Second-order bounds on the quadrupole moment Θ_xx of xanthine

Xanthine, C₅H₄N₄O₂, has the SMILES O=c1[nH]c(=O)c2[nH]cnc2[nH]1, whose order numbers its heavy atoms. It is held planar, with these (y, z) in Å: O1 (1.08, −3.17), C2 (0.62, −2.05), N3 (−0.76, −1.80), C4 (−1.46, −0.57), O5 (−2.68, −0.51), C6 (−0.53, 0.52), N7 (−0.71, 1.89), C8 (0.53, 2.45), N9 (1.51, 1.55), C10 (0.84, 0.36), N11 (1.40, −0.90). Hydrogens lie on the outer bisectors, with N–H = 1.01 Å and C–H = 1.09 Å. Ĥ is the Coulomb Hamiltonian of 8 of its 14 valence π electrons (70 electrons in all are frozen) in 8 orbitals: π₄² π₅² π₆² π₇² of Hartree–Fock (RHF) in 6-31G, and the 4 virtual π combinations closest to the STO-3G space. Its rounded integrals define a finite-basis problem, not the continuum one. Energies are in Eh, with totals counted from E(RHF) = −558.976 Eh. The Fock levels are π₄ −0.508 (24% on N11), π₅ −0.436 (49% on N3), π₆ −0.426 (40% on N9), π₇ −0.343 (33% on C6), π₈ 0.142 (24% on C4), π₉ 0.224 (49% on C2), π₁₀ 0.246 (33% on C8) and π₁₁ 0.373 (22% each on C4 and C6). Percentages are uncertified weights of orbitals on atoms and, below, of vectors in excitations i → a of the RHF determinant (only the largest are listed).

ψ is the lowest of 1764 ¹A′ states (in Cs), and A is the quadrupole moment Θ_xx, ½Σq(3x² − r²) over all charges q, about the centre of nuclear charge (in ea₀²). Operators are projected on these states. Enclose ⟨A⟩ in ψ with a width quadratic in the error of the trial states φ: configuration interaction with at most a given number of unpaired electrons, the seniority. A sharp floor under the second level may be used. Bounds are rounded outwards. Widths are taken from the printed bounds; other table entries, intermediate steps and diagnostics use unrounded values.

As exceptions, shares of the width and ratios quoted in the text come from the printed numbers. The bound s on the sine of φ's angle to ψ is rounded up.

The one-electron matrix of A has the rounded eigenvalues 1.29, 2.79, 4.15, 5.33, 8.12, 9.31, 11.73, 14.41, and the nuclei and frozen electrons add −57.57. Filling the unrounded ones from either end with 4 pairs gives A₋ = −30.5 ≤ A ≤ A₊ = 29.6. The second ¹A′ level (78% π₇ → π₈), rounded down, is β = 0.238. A verified Cholesky factorization of Ĥ − β plus a rank-one term proves that only ψ lies below it (this step needs the whole matrix, and is not timed below). Let E and a be the means in φ, r = (Ĥ − E)φ, σ = ‖r‖ and f = (A − a)φ. By Temple and Eckart, the sine of φ's angle to ψ is at most s = σ/√(σ² + (β − E)²).

For x ⊥ φ, subtracting [Ĥ, |x⟩⟨φ| − |φ⟩⟨x|] from A leaves ⟨A⟩ unchanged since ψ is an eigenstate (the hypervirial theorem). In φ, the mean becomes a′ = a − 2⟨r, x⟩ and the spread ρ = ‖f − Kx‖, where K is Ĥ − E projected off φ. Splitting ψ along and across φ then puts ⟨A⟩ between a′ ∓ 2sρ + s²(A∓ − a′ ∓ 2σ‖x‖), and solving Kx ≈ f removes the term linear in s.

Seniority 4 has E = −0.0513 and σ = 0.02269, so s = 0.02269/√(0.02269² + 0.2893²) < 0.0783. It has a = 2.218, ‖f‖ = 7.905 and ⟨r, f⟩ = −0.00185. On f, K has mean 0.49909 and root mean square 0.51201, so the best multiple is x = (0.49909/0.51201²) f = 1.90 f, with ρ = 7.905×√(1 − (0.49909/0.51201)²) ≈ 1.76. With x minimizing ρ among m vectors f, Kf, …:
m | ms | ρ | ‖x‖ | a′ | 2sρ | lower | upper
0 | – | 7.90 | 0 | 2.218 | 1.24 | 0.7 | 3.7
1 | 7 | 1.76 | 15.0 | 2.225 | 0.276 | 1.74 | 2.68
2 | 12 | 0.900 | 16.1 | 2.222 | 0.141 | 1.87 | 2.54
4 | 20 | 0.306 | 16.7 | 2.226 | 0.0479 | 1.97 | 2.45
8 | 31 | 0.0232 | 16.8 | 2.226 | 0.00364 | 2.01 | 2.41
16 | 44 | 0.000339 | 16.8 | 2.226 | 5.30×10⁻⁵ | 2.02 | 2.40

At m = 8 the bounds are 2.226 − 0.00364 − 0.00612×(32.73 + 0.76) and 2.226 + 0.00364 + 0.00612×(27.37 + 0.76). The two terms in ρ are then 1.8% of the width, against 83% at m = 0. The last x is 22% π₇ → π₁₀, 20% π₄ → π₉ and 12% π₇ → π₉, and its largest contributions to a′ − a are 0.0028 (π₅ π₆ π₇ → π₈ π₉ π₁₁), 0.0018 (π₄ π₅ π₆ → π₈ π₉ π₁₁) and 0.0017 (π₄ π₆ π₇ → π₈ π₉ π₁₀).

Diagonalization gives 2.225, from which these errors are counted. Each row uses the first m within 15% of its best width, and the last column divides its width by 0.0526, the distance from RHF's 2.1727 to the uncertified true 2.2253 (A₋ or A₊ marks a bound no better than that):
φ | dimension | σ | s | error of a | of the last a′ | width at m = 0 | m used | lower | upper | relative width
RHF | 1 | 0.216 | 0.672 | −0.053 | 0.041 | 52 | 2 | −19 | 21 | 760
seniority 0 | 70 | 0.182 | 0.579 | −0.041 | 0.047 | 41 | 2 | −13 | 16 | 550
seniority 2 | 630 | 0.127 | 0.421 | −0.055 | 0.032 | 26 | 4 | −5 | 9 | 270
seniority 4 | 1470 | 0.0227 | 0.0783 | −0.0073 | 0.00058 | 3.0 | 8 | 2.01 | 2.41 | 7.6
seniority 6 | 1750 | 0.00652 | 0.0226 | 7.6×10⁻⁵ | 2.4×10⁻⁵ | 0.75 | 8 | 2.207 | 2.241 | 0.65

From seniority 0 to seniority 6, s falls 26-fold, the plain width 55-fold and the corrected one 850-fold. The RHF value, 2.1727, is first excluded by seniority 6, and that proves that correlation in this space raises ⟨A⟩ by 0.034 to 0.069 ea₀². ⟨A⟩ is positive, as seniority 4 is the first to prove. Of the uncertified shift, 0.0526, changes of occupation (chiefly π₆ −0.033, π₇ −0.046, π₈ +0.044, π₉ +0.029 and π₁₀ +0.030) supply −0.0078. The other 0.0604 is off-diagonal, A_pq times the density matrix, with its largest terms from π₄–π₉ (2×3.31×(−0.0101) ≈ −0.067), π₅–π₉ (2×2.11×(−0.0158) ≈ −0.067) and π₅–π₈ (2×1.77×0.0173 ≈ 0.061).